Anticommutation bounds for the Kitaev–Ising model on an 8-site fragment of the triangular lattice

With Pauli matrices X, Y, Z on 8 sites, H is the sum of
ZᵢZⱼ + 4XᵢXⱼ on i–j = 4–7, 5–8
ZᵢZⱼ + 4YᵢYⱼ on i–j = 1–4, 2–5, 7–8
5ZᵢZⱼ on i–j = 1–2, 3–4, 5–6
Bound its lowest eigenvalue E₀.

Bounds, including those on the stars' eigenvalues, are rounded outwards (lower ones down, upper ones up). Percentages come from the printed bounds.

The 13 terms alone give E₀ ≥ −5×1 − 5×4 − 3×5 = −40. If strings P anticommute in pairs, (Σ cP)² = Σ c². Split H into such groups, and add up their minima:
  4X₄X₇ + 4Y₁Y₄ + 5Z₃Z₄ ≥ −√57
  Z₅Z₈ + 4Y₇Y₈ ≥ −√17
  4X₅X₈ + 4Y₂Y₅ + 5Z₅Z₆ ≥ −√57
  the 5 terms left, one by one, ≥ −9
So E₀ ≥ −4×1 − 2×√57 − √17 − 5 ≥ −28.223.

Halving some terms between two groups does better:
  Z₄Z₇ + 2Y₇Y₈ ≥ −√5
  4X₄X₇ + 2Y₁Y₄ + 5Z₃Z₄ ≥ −√45
  Z₅Z₈ + 2Y₇Y₈ ≥ −√5
  4X₅X₈ + 4Y₂Y₅ + 5Z₅Z₆ ≥ −√57
  Z₁Z₄ ≥ −1
  2Y₁Y₄ + 5Z₁Z₂ ≥ −√29
  Z₂Z₅ ≥ −1
  Z₇Z₈ ≥ −1
So E₀ ≥ −2×√5 − √45 − √57 − 3×1 − √29 ≥ −27.116.

Or split H into stars, each with half of each of one site's bonds. Their lowest eigenvalues are at least −3.702 for {1,2}, −2.5 for {3,6}, −4.624 for {4,5} and −3.373 for {7,8}, so E₀ ≥ −28.398.

From above, take a stabilizer state with Z₁Z₄ = Z₂Z₅ = Z₇Z₈ = Y₇Y₈ = Z₁Z₂ = Z₃Z₄ = Z₅Z₆ = −1. The other 6 terms average 0, as each anticommutes with one of these (Z₄Z₇ with Y₇Y₈, X₄X₇ with Z₁Z₄, Z₅Z₈ with Y₇Y₈, X₅X₈ with Z₂Z₅, Y₁Y₄ with Z₁Z₂, Y₂Y₅ with Z₁Z₂). So E₀ ≤ −3×5 − 4 − 3×1 = −22.

Diagonalization certifies −25.44958 ≤ E₀ ≤ −25.44957. Relative to that upper bound, the groups are 6.5% off, the stars 12% and the stabilizer state 14%. A moment bound minimizes ⟨H⟩ requiring only ⟨O†O⟩ ≥ 0, for O in the span of 1 and:
  the 24 single Paulis (34 moments after symmetry): no gain over −40
  the 13 terms, knowing only which anticommute (Lovász): E₀ ≥ −26.542, 4.3% off
  the terms, with their true products (42 moments): E₀ ≥ −26.542, 4.3% off
  + all strings on a site or bond (173 moments): E₀ ≥ −25.700, 0.98% off
  + products of touching terms (261 moments): E₀ ≥ −25.469, 0.076% off
  + products of any two terms (404 moments, 0.2 s): E₀ ≥ −25.4496, <0.001% off

Uncertified means of each type of term:
term | Lovász | last relaxation | a ground state
ZZ on 4–7, 5–8 | −0.476 | −0.483 | −0.483
XX | −0.476 | −0.358 | −0.358
ZZ on 1–4, 2–5, 7–8 | −0.879 | −0.905 | −0.905
YY | −0.580 | −0.494 | −0.494
ZZ on 1–2, 3–4, 5–6 | −0.812 | −0.865 | −0.865